Lower bounds from smaller clusters, for charges (−1, −2, +3, −1) of masses (3, 2, 1.5, 1) in a plane

Four point charges move in a continuous plane, with H = Σ pᵢ²/2mᵢ + Σᵢ<ⱼ qᵢqⱼ/rᵢⱼ and ħ = 1. Particles 1 to 4 have charges −1, −2, +3, −1 and masses 3, 2, 1.5, 1. E is the bottom of the spectrum, at zero total momentum. Labels such as 13 name groups of particles. Bound E by splitting H.

Bounds are rounded outwards (lower ones down, upper ones up). Gaps, and percentages of them, come from the printed numbers.

If H is split into pieces, E is at least the sum of their ground energies. An attraction −g/r with kinetic energy νk²/2, where the momentum k is conjugate to the separation, has the ground energy −2g²/ν. An isolated pair has ν = 1/mᵢ + 1/mⱼ:
attracting pairs | g | ν | energy alone
13 | 3 | 1 | −18
23 | 6 | 7/6 | −432/7
34 | 3 | 5/3 | −10.8

Drop the repulsions (12, 14, 24) and divide each particle's kinetic energy equally among its attractions. Rounded down, the pairs get ν₁₃ = 5/9; ν₂₃ = 13/18; ν₃₄ = 11/9, so E ≥ −2[9/(5/9) + 36/(13/18) + 9/(11/9)] ≥ −146.82. Better, particle 3 gives 0.25 to 13 and 0.75 to 23. Then ν₁₃ = 0.5; ν₂₃ = ν₃₄ = 1, and E ≥ −2[9/0.5 + 36/1 + 9/1] = −126.00.

At zero total momentum p₁ can be eliminated, and any combination Σcₙpₙ with cⱼ − cᵢ = 1 (and c₁ = 0) is conjugate to the separation of i and j. A semidefinite program picks
k₁₃ = 0.775p₂ + p₃ + 0.629p₄, ν₁₃ = 0.773
k₂₃ = −0.571p₂ + 0.429p₃ − 0.016p₄, ν₂₃ = 1.119
k₃₄ = −0.046p₂ − 0.124p₃ + 0.876p₄, ν₃₄ = 1.338
To three decimals, Σνk² is 0.832p₂² + p₃² + 1.333p₄² + 0.665p₂·p₃ + 0.666p₂·p₄ + 0.666p₃·p₄, and twice the kinetic energy is 0.833p₂² + p₃² + 1.333p₄² + 0.667p₂·p₃ + 0.667p₂·p₄ + 0.667p₃·p₄. Unrounded, the latter minus the former is positive semidefinite. So E ≥ −2[9/0.773 + 36/1.119 + 9/1.338] ≥ −101.09.

A triple can also keep part of a repulsion. Each takes a positive part of the kinetic form, which fixes its three ν (rounded here, with their shares of the isolated values; the rest of each is spent in triples that lack that pair). Its energy is at least inf (hφ)/φ for its Hamiltonian h and any φ > 0 (Barta). Here log φ is a polynomial of 255 terms in compactified distances, and Bernstein expansions verify the infimum. With optimized shares:
123: potential −2.4/r₁₃ − 4.92/r₂₃ + 2/r₁₂, with ν₁₃ = 0.7193 (72%), ν₂₃ = 0.9559 (82%), ν₁₂ = 0.5085 (61%). Its pair 23 alone would have −50.65, and the triple is above −53.124.
134: potential −0.6/r₁₃ − 0.93/r₃₄ + 1/r₁₄, with ν₁₃ = 0.2587 (26%), ν₃₄ = 0.6214 (37%), ν₁₄ = 0.3458 (26%). Its pair 13 alone would have −2.783, and the triple is above −2.833.
234: potential −1.08/r₂₃ − 2.07/r₃₄ + 2/r₂₄, with ν₂₃ = 0.2098 (18%), ν₃₄ = 0.8588 (52%), ν₂₄ = 0.5899 (39%). Its pair 23 alone would have −11.12, and the triple is above −11.327.
So E ≥ −53.124 − 2.833 − 11.327 ≥ −67.29.

From above, 200 correlated Gaussians give E ≤ −66.31, in ball arithmetic. Relative to that energy:
pieces | E ≥ | gap | seconds
pairs, equal shares | −146.82 | 121% | –
pairs, tuned shares | −126.00 | 90% | –
pairs, mixed momenta | −101.09 | 52% | 0.03
triples | −67.29 | 1.5% | 140
Thus −67.29 ≤ E ≤ −66.31, from the row for triples. Triples close 97% of the gap that pairs leave.

The rest is uncertified. The triples' own trial energies add up to −66.72, so up to about 58% of their gap comes from bounding them, and the rest from the splitting. With the repulsions dropped, the best triples would give about −99.3. In the Gaussian state the repulsion is 13.0 (12), 0.238 (14) and 0.502 (24), or 40% of the pairs' gap of 34.78. Each triple's mean in that state exceeds its bound. The last column is the loss, relative to |E|, of the best splitting without that triple and its copies.
triple | mean | excess, over all copies | loss without it
123 | −52.686 | 0.438 | 30%
134 | −2.611 | 0.222 | 3.1%
234 | −11.015 | 0.312 | 13%

The relaxations' optimal ⟨1/r⟩, beside the Gaussian state's:
pairs | coupling | pairs' optimum | triples' optimum | Gaussians
12 | +2 | dropped | 6.1 | 6.51
13 | −3 | 15.5 | 8.0 | 8.24
14 | +1 | dropped | 1.2 | 0.238
23 | −6 | 21.4 | 20 | 20.1
24 | +2 | dropped | 1.7 | 0.251
34 | −3 | 8.97 | 2.1 | 0.258